Spin-polarized electrons in a Landau level at ν = 2/3 with V₁, V₃ and V₅ repulsion: bounds in the thermodynamic limit

Spin-polarized electrons are restricted to a Landau level of the infinite plane, at filling ν = 2/3. Pairs of relative angular momentum m have the energies V₁ = 1, V₃ = 0.4 and V₅ = 0.1, and the others none. The magnetic length is 1. Bound e, the least energy per particle of a translation-invariant state.

Bounds are rounded outwards (lower ones down, upper ones up). Gaps come from the printed numbers.

Uniform Hartree–Fock has e₀ = 2ν Σ V_m = 2. Fourier components b_G of the local filling add Σ b_G² U(G)/(2ν), where U = 4 Σ V_m L_m(G²) exp(−G²/2) = (6 − (54/5) G² + (22/5) G⁴ − (14/15) G⁶ + (1/12) G⁸ − (1/300) G¹⁰) exp(−G²/2). These periodic states (the crystals are triangular), averaged over translations, bound e from above. Each shows its first shells with |b_G| > 0.002, with U at the unrounded G, and r collects the other shells and the rounding.
Stripes of wave number 1.35, G ≈ 1.35, 2.70, 5.40: e₀ + (3/4)·[2·0.276²·(−1.554) + 2·0.138²·(−0.882) + 2·0.069²·(−0.014) + r] ≤ 1.798, with r ≈ 0.0006.
Hole crystal, G ≈ 1.56, 2.69, 3.11: e₀ + (3/4)·[6·0.182²·(−1.496) + 6·0.055²·(−0.885) + 6·0.029²·(−0.668) + r] ≤ 1.763, with r ≈ 3×10⁻⁵.
Two-hole bubbles, G ≈ 1.10, 1.90, 2.20: e₀ + (3/4)·[6·0.172²·(−1.151) + 6·0.013²·(−1.222) + 6·0.021²·(−1.080) + r] ≤ 1.825, with r ≈ −0.026.
Three-hole bubbles, G ≈ 0.90, 1.56, 1.80: e₀ + (3/4)·[6·0.170²·(−0.202) + 6·0.006²·(−1.496) + 6·0.027²·(−1.300) + r] ≤ 1.949, with r ≈ −0.028.

The pair projector on m has the Fourier transform 4π L_m(q²) exp(−q²/2), with Laguerre's L_m. A positive-definite interaction costs at least its Hartree energy less its self-energy, which for that projector is ν − (−1)^m per particle. Pairs with even m don't occur, so their energies can be changed freely, and the others can be lowered. So use any pair energies w_m with w_m ≤ V_m for odd m and P(x) = Σ w_m L_m(x) ≥ 0 for x = q² ≥ 0. As hole pairs can't be negative, the number of pairs per particle at each odd m is also at least 2(2ν − 1)/ν = 1. Then e ≥ 3/2 − (1/3) Σ_even w_m + (2/3) Σ_odd w_m.
With w₀, …, w₆ = 1.624, 1, 0.658, 0.4, 0.23, 0.1, 0.05, Σ w_m L_m(x) = 4.062 − 5.236 x + 4.988 x²/2! − 3.32 x³/3! + 1.48 x⁴/4! − 0.4 x⁵/5! + 0.05 x⁶/6!. An exact root count shows P ≥ 0, with local minima of 0.0012 at q ≈ 1.51, 0.017 at q ≈ 2.72 and 0.35 at q ≈ 3.76. So e ≥ 1.5 + (−1/3)·2.562 + (2/3)·1.5 ≥ 1.646.

The table gives the best such bound, with w_m to six places, as more m are used, so its rows are separate certificates that can beat the more coarsely rounded working above. It also describes the dual optimum (uncertified): the rings where P = 0, which carry all its structure factor, and its pairs per particle in each channel, which would be 4/3 without correlations.
m ≤ | e ≥ | gap | first rings, q | pairs, m = 1, 3, … | time
0 | 1.500 | 111% | – | – | 7 ms
2 | 1.500 | 111% | – | – | 0.1 s
4 | 1.500 | 111% | – | – | 0.4 s
6 | 1.647 | 49% | 1.51, 2.73, 3.78 | 1.03, 1.09, 1.78 | 0.3 s
8 | 1.647 | 49% | 1.51, 2.73, 3.78 | 1.03, 1.09, 1.78, 2.26 | 0.3 s
12 | 1.654 | 46% | 1.50, 2.70, 3.38 | 1.05, 1.00, 2.03, 1.70 | 0.4 s
20 | 1.656 | 45% | 1.50, 2.54, 3.08 | 1.05, 1.00, 2.07, 1.58 | 0.8 s
32 | 1.656 | 45% | 1.50, 2.54, 3.08 | 1.05, 1.00, 2.09, 1.57 | 1 s
So 1.656 ≤ e ≤ 1.763, with the lower bound from the row m ≤ 20, whose own certificate isn't printed. Gaps are shares of e₀ − 1.763 = 0.237, and include the trial state's error.

Other fillings, with m ≤ 20:
ν | e ≥ | e ≤ | best state tried
1/6 | 0.000 | 0.026 | electron crystal
1/4 | 0.029 | 0.210 | electron crystal
1/3 | 0.313 | 0.525 | electron crystal
2/5 | 0.575 | 0.801 | electron crystal
1/2 | 0.976 | 1.170 | two-electron bubbles